A sum of squares for the XY model in a field on a star with five arms

Each site has a spin ½ with Pauli matrices X, Y, Z, and a string is a product of these. Enclose the lowest eigenvalue E₀ of
  (a) H = X₁X₂ + X₁X₃ + X₁X₄ + X₁X₅ + X₁X₆ + 3Y₁Y₂ + 3Y₁Y₃ + 3Y₁Y₄ + 3Y₁Y₅ + 3Y₁Y₆ − Z₁ − Z₂ − Z₃ − Z₄ − Z₅ − Z₆
  (b) H = X₁X₂ + X₁X₃ + X₁X₄ + X₁X₅ + X₁X₆ + 4Y₁Y₂ + 4Y₁Y₃ + 4Y₁Y₄ + 4Y₁Y₅ + 4Y₁Y₆ − 4X₁ − 4X₂ − 4X₃ − 4X₄ − 4X₅ − 4X₆
  (c) H = 2X₁X₂ + 2X₁X₃ + 2X₁X₄ + 2X₁X₅ + 2X₁X₆ − Y₁Y₂ − Y₁Y₃ − Y₁Y₄ − Y₁Y₅ − Y₁Y₆ − 3X₁ − 3X₂ − 3X₃ − 3X₄ − 3X₅ − 3X₆

Bounds are rounded outwards (lower ones down, upper ones up). Unless stated otherwise, percentages come from the rounded numbers as printed.

(a) Giving each term its own lowest eigenvalue, E₀ ≥ −26. The aim is to write the energy as a constant plus squares A†A, whose means cannot be negative. H is unchanged by the site permutations (2 3 4 5 6) and (2 3). Average the ground state over the group that these generate, and write ≃ between operators that then have equal means. Then H ≃ 5X₁X₂ + 15Y₁Y₂ − Z₁ − 5Z₂. In A†A, two strings with real coefficients leave a cross term only if they commute, and a relative factor i reverses that. Take
  A₁ = X₁X₂ + X₁X₃ − 3X₁X₄ + 2X₁X₅ + 8Z₁ + iY₁X₃ − 8iX₁Y₄ + iY₁X₅ + iY₁X₆ + 2iZ₁Y₂X₃ + 2iZ₁X₂Y₄ + 2iZ₁Y₂X₅
    A₁†A₁ = 158 + 2X₂X₃ − 6X₂X₄ + 4X₂X₅ − 2Z₁X₂X₃ − 2Z₁X₂X₅ − 2Z₁X₂X₆ + 132Y₁Y₄ − 6X₃X₄ + 14X₃X₅ − 6Z₁ − 6Z₁X₃X₅ − 2Z₁X₃X₆ + 12Y₁Y₂ + 4Y₁X₂X₃Y₄ + 12Y₁Y₂X₃X₅ − 12X₄X₅ + 6Z₁X₃X₄ − 48Z₄ + 6Z₁X₄X₅ + 6Z₁X₄X₆ − 12Y₁Y₂X₃X₄ − 12Y₁Y₂X₄X₅ − 4Z₁X₅X₆ + 8Y₁X₂Y₄X₅ + 16X₁X₃ + 16X₁X₅ + 16X₁X₆ + 2X₃X₆ + 2X₅X₆ ≃ 158 + 144Y₁Y₂ − 6Z₁ − 48Z₂ + 48X₁X₂
Let W = 5A₁†A₁, and compare it with the energy term by term:
operator | coefficient in W | in 48H
X₁X₂ | 5·48 = 240 | 240
Y₁Y₂ | 5·144 = 720 | 720
Z₁ | 5·(−6) = −30 | −48
Z₂ | 5·(−48) = −240 | −240
1 | 5·158 = 790 | 0
So 48H ≃ W − 790 − 18Z₁. As ⟨W⟩ ≥ 0 and no string's mean exceeds 1 in size, E₀ ≥ (−790 − 18)/48 = −101/6 ≥ −16.8334.

For an upper bound, take these blocks side by side (unnormalized, with Z = 1 on ↑):
  6|↑↑⟩ − 5i|↑↓⟩ + 6i|↓↑⟩ + 4|↓↓⟩ on sites 1 and 4, with ⟨X₁⟩ = 0, ⟨Y₁⟩ = 112/113, ⟨Z₁⟩ = 9/113, ⟨Z₄⟩ = 31/113, ⟨X₁X₄⟩ = −12/113, ⟨Y₁Y₄⟩ = −108/113
  3|↑⟩ − 2i|↓⟩ on site 2, with ⟨X₂⟩ = 0, ⟨Y₂⟩ = −12/13, ⟨Z₂⟩ = 5/13
  3|↑⟩ − 2i|↓⟩ on site 3, with ⟨X₃⟩ = 0, ⟨Y₃⟩ = −12/13, ⟨Z₃⟩ = 5/13
  3|↑⟩ − 2i|↓⟩ on site 5, with ⟨X₅⟩ = 0, ⟨Y₅⟩ = −12/13, ⟨Z₅⟩ = 5/13
  3|↑⟩ − 2i|↓⟩ on site 6, with ⟨X₆⟩ = 0, ⟨Y₆⟩ = −12/13, ⟨Z₆⟩ = 5/13
A term's mean is the product of its parts' means in the blocks. This gives ⟨H⟩ = −12/113 + 3·(112/113)·(−12/13) + 3·(112/113)·(−12/13) + 3·(−108/113) + 3·(112/113)·(−12/13) + 3·(112/113)·(−12/13) − 9/113 − 5/13 − 5/13 − 31/113 − 5/13 − 5/13 ≤ −15.8447.

Hence −16.8334 ≤ E₀ ≤ −15.8447, a gap of 6.2% of the trial energy's depth below the spectrum's mean (at 0). Numerically (uncertified) E₀ ≈ −16.0806, so the lower bound has 76% of the slack.

(b) Term by term, E₀ ≥ −49. Average as before. Then H ≃ 5X₁X₂ + 20Y₁Y₂ − 4X₁ − 20X₂. Take
  A₁ = 1 + 5X₁X₆ − 6X₁ − 5iZ₁Y₆
    A₁†A₁ = 87 + 10X₁X₆ − 12X₁ − 60X₆ + 60Y₁Y₆ ≃ 87 + 10X₁X₂ − 12X₁ − 60X₂ + 60Y₁Y₂
Let W = A₁†A₁:
operator | in W | in 3H
X₁X₂ | 10 | 15
Y₁Y₂ | 60 | 60
X₁ | −12 | −12
X₂ | −60 | −60
1 | 87 | 0
So 3H ≃ W − 87 + 5X₁X₂. Thus E₀ ≥ (−87 − 5)/3 = −92/3 ≥ −30.6667.

For an upper bound, take these blocks side by side:
  |↑⟩ − i|↓⟩ on site 1, with ⟨X₁⟩ = 0, ⟨Y₁⟩ = −1
  3|↑⟩ + (2 + 2i)|↓⟩ on site 2, with ⟨X₂⟩ = ⟨Y₂⟩ = 12/17
  3|↑⟩ + (2 + 2i)|↓⟩ on site 3, with ⟨X₃⟩ = ⟨Y₃⟩ = 12/17
  3|↑⟩ + (2 + 2i)|↓⟩ on site 4, with ⟨X₄⟩ = ⟨Y₄⟩ = 12/17
  3|↑⟩ + (2 + 2i)|↓⟩ on site 5, with ⟨X₅⟩ = ⟨Y₅⟩ = 12/17
  3|↑⟩ + (2 + 2i)|↓⟩ on site 6, with ⟨X₆⟩ = ⟨Y₆⟩ = 12/17
This gives ⟨H⟩ = 4·(−1)·(12/17) + 4·(−1)·(12/17) + 4·(−1)·(12/17) + 4·(−1)·(12/17) + 4·(−1)·(12/17) − 4·(12/17) − 4·(12/17) − 4·(12/17) − 4·(12/17) − 4·(12/17) = −480/17 ≤ −28.2352.

Hence −30.6667 ≤ E₀ ≤ −28.2352, a gap of 8.6% of the trial energy's depth below the spectrum's mean (at 0). Numerically E₀ ≈ −28.9005, so the lower bound has 73% of the slack.

(c) Term by term, E₀ ≥ −33. Average as before. Then H ≃ 10X₁X₂ − 5Y₁Y₂ − 3X₁ − 15X₂. Take
  A₁ = 6 + 6X₁X₃ − Y₁Y₂ − Z₁Z₄
    A₁² = 74 + 72X₁X₃ − 12Y₁Y₂ − 12Z₁Z₄ ≃ 74 + 72X₁X₂ − 12Y₁Y₂ − 12Z₁Z₂
  A₂ = Y₁ + 3iZ₁ − 4iZ₁X₄ + iX₁Z₄
    A₂†A₂ = 27 − 6X₁ + 8X₁X₄ + 2Z₁Z₄ − 24X₄ − 8Y₁Y₄ ≃ 27 − 6X₁ + 8X₁X₂ + 2Z₁Z₂ − 24X₂ − 8Y₁Y₂
Let W = A₁² + 6A₂†A₂:
operator | in W | in 12H
X₁X₂ | 72 + 6·8 = 120 | 120
Y₁Y₂ | −12 + 6·(−8) = −60 | −60
X₁ | 6·(−6) = −36 | −36
X₂ | 6·(−24) = −144 | −180
Z₁Z₂ | −12 + 6·2 = 0 | 0
1 | 74 + 6·27 = 236 | 0
So 12H ≃ W − 236 − 36X₂. Thus E₀ ≥ (−236 − 36)/12 = −68/3 ≥ −22.6667.

For an upper bound, take these blocks side by side:
  7|↑↑↑⟩ + 6|↑↑↓⟩ + 6|↑↓↑⟩ + 5|↑↓↓⟩ − 5|↓↑↑⟩ − 6|↓↑↓⟩ − 6|↓↓↑⟩ − 7|↓↓↓⟩ on sites 1, 3 and 4, with ⟨X₁⟩ = −71/73, ⟨Y₁⟩ = 0, ⟨X₃⟩ = ⟨X₄⟩ = 72/73, ⟨X₁X₃⟩ = ⟨X₁X₄⟩ = −72/73, ⟨Y₁Y₃⟩ = ⟨Y₁Y₄⟩ = 12/73
  |↑⟩ + |↓⟩ on site 2, with ⟨X₂⟩ = 1, ⟨Y₂⟩ = 0
  |↑⟩ + |↓⟩ on site 5, with ⟨X₅⟩ = 1, ⟨Y₅⟩ = 0
  |↑⟩ + |↓⟩ on site 6, with ⟨X₆⟩ = 1, ⟨Y₆⟩ = 0
This gives ⟨H⟩ = 2·(−71/73) + 2·(−72/73) + 2·(−72/73) + 2·(−71/73) + 2·(−71/73) − 12/73 − 12/73 − 3·(−71/73) − 3 − 3·(72/73) − 3·(72/73) − 3 − 3 = −1614/73 ≤ −22.1095.

Hence −22.6667 ≤ E₀ ≤ −22.1095, a gap of 2.5% of the trial energy's depth below the spectrum's mean (at 0). Numerically E₀ ≈ −22.3142, so the lower bound has 63% of the slack. Of the unrounded lower bound's slack in the ground state, in shares rounded to add up, the squares in turn hold 31%, 62%, and the leftover terms 7%.